Bazley's bounds for two charged anyons with statistics parameter 3/4 in a trap

Two anyons in a plane gain the phase exp(iπα), α = 3/4, on exchange, and their wavefunction vanishes at contact. They have H = ½(p₁² + p₂² + r₁² + r₂²) + V in oscillator units, with V = 2/r at distance r. E is the lowest level with relative angular momentum −2 + α and an unexcited centre of mass.

Bounds are rounded outwards (lower ones down, upper ones up). Gaps and other percentages come from the printed numbers.

Write the state as f(r) times the free r^(5/4) exp(−r²/4). On f, H = 13/4 + K + V, and means ⟨…⟩ have the weight r^(7/2) exp(−r²/2). Here Krᵏ = k rᵏ − k(k + 5/2) rᵏ⁻², so Kr² = −9 + 2r². ⟨Krᵏ⟩ = 0 and ⟨r⟩ = μ = √2 Γ(11/4)/Γ(9/4) ≈ 2.007553 give ⟨r⁻¹⟩ = (2/7)μ, ⟨r²⟩ = 9/2, ⟨r³⟩ = (11/2)μ, ⟨r⁴⟩ = 117/4 and ⟨r⁵⟩ = (165/4)μ.

K has eigenfunctions f₀ = 1 and f₁ = 1 − (2/9)r², at 0 and 2, and ⟨f₁²⟩ = ⟨1 − (4/9)r² + (4/81)r⁴⟩ = 1 − 2 + 13/9 = 4/9. If P projects on the first n, Schwarz's inequality gives Bazley's V ≥ P(PV⁻¹P)⁻¹P. K plus this smaller operator is an n × n matrix with all other levels untouched, so its levels are lower bounds. V⁻¹ = r/2 needs
⟨f₀|r|f₀⟩ = ⟨r⟩ = μ
⟨f₀|r|f₁⟩ = ⟨r − (2/9)r³⟩ = μ − (11/9)μ = −(2/9)μ
⟨f₁|r|f₁⟩ = ⟨r − (4/9)r³ + (4/81)r⁵⟩ = μ − (22/9)μ + (55/27)μ = (16/27)μ.
Normalized, V⁻¹ ≈ [[1.004, −0.3346], [−0.3346, 1.338]], which is inverted before rounding.
n = 1 gives the level 2/(μ) ≈ 0.996 < 2, so E − 13/4 ≥ 0.996.
For n = 2, inverting and adding K gives [[1.087, 0.272], [0.272, 2.815]], with lowest eigenvalue 1.951 − √(0.864² + 0.272²) ≈ 1.045 < 4, so E − 13/4 ≥ 1.045.

From above, ⟨1/r − (2/9)r⟩ = (2/7)μ − (2/9)μ = (4/63)μ and ⟨1/r − (4/9)r + (4/81)r³⟩ = (2/7)μ − (4/9)μ + (22/81)μ = (64/567)μ give the Ritz matrix [[1.147, 0.382], [0.382, 3.020]], with lowest eigenvalue 2.0835 − √(0.9365² + 0.382²) ≈ 1.072. Here are the bounds on E − 13/4, with gaps relative to V's shift of this level, about 1.06.
n | lower | upper | gap
1 | 0.996 | 1.148 | 14%
2 | 1.045 | 1.073 | 2.6%
4 | 1.0585 | 1.0657 | 0.68%
8 | 1.0626 | 1.0646 | 0.19%
16 | 1.06382 | 1.06438 | 0.053%
32 | 1.06417 | 1.06434 | 0.016%
The last step divides the gap by 0.053/0.016 ≈ 3.3 ≈ 2^1.7, and 91% of the rest is the lower bound's, measured from the middle of the final enclosure. Even functions miss the cusp f′(0)/f(0) = 4/7. Inner projections and Rayleigh–Ritz on 4 powers of r, odd ones included (10 ms), give 1.064325263 ≤ E − 13/4 ≤ 1.064325284. Altogether 4.314325263 ≤ E ≤ 4.314325284.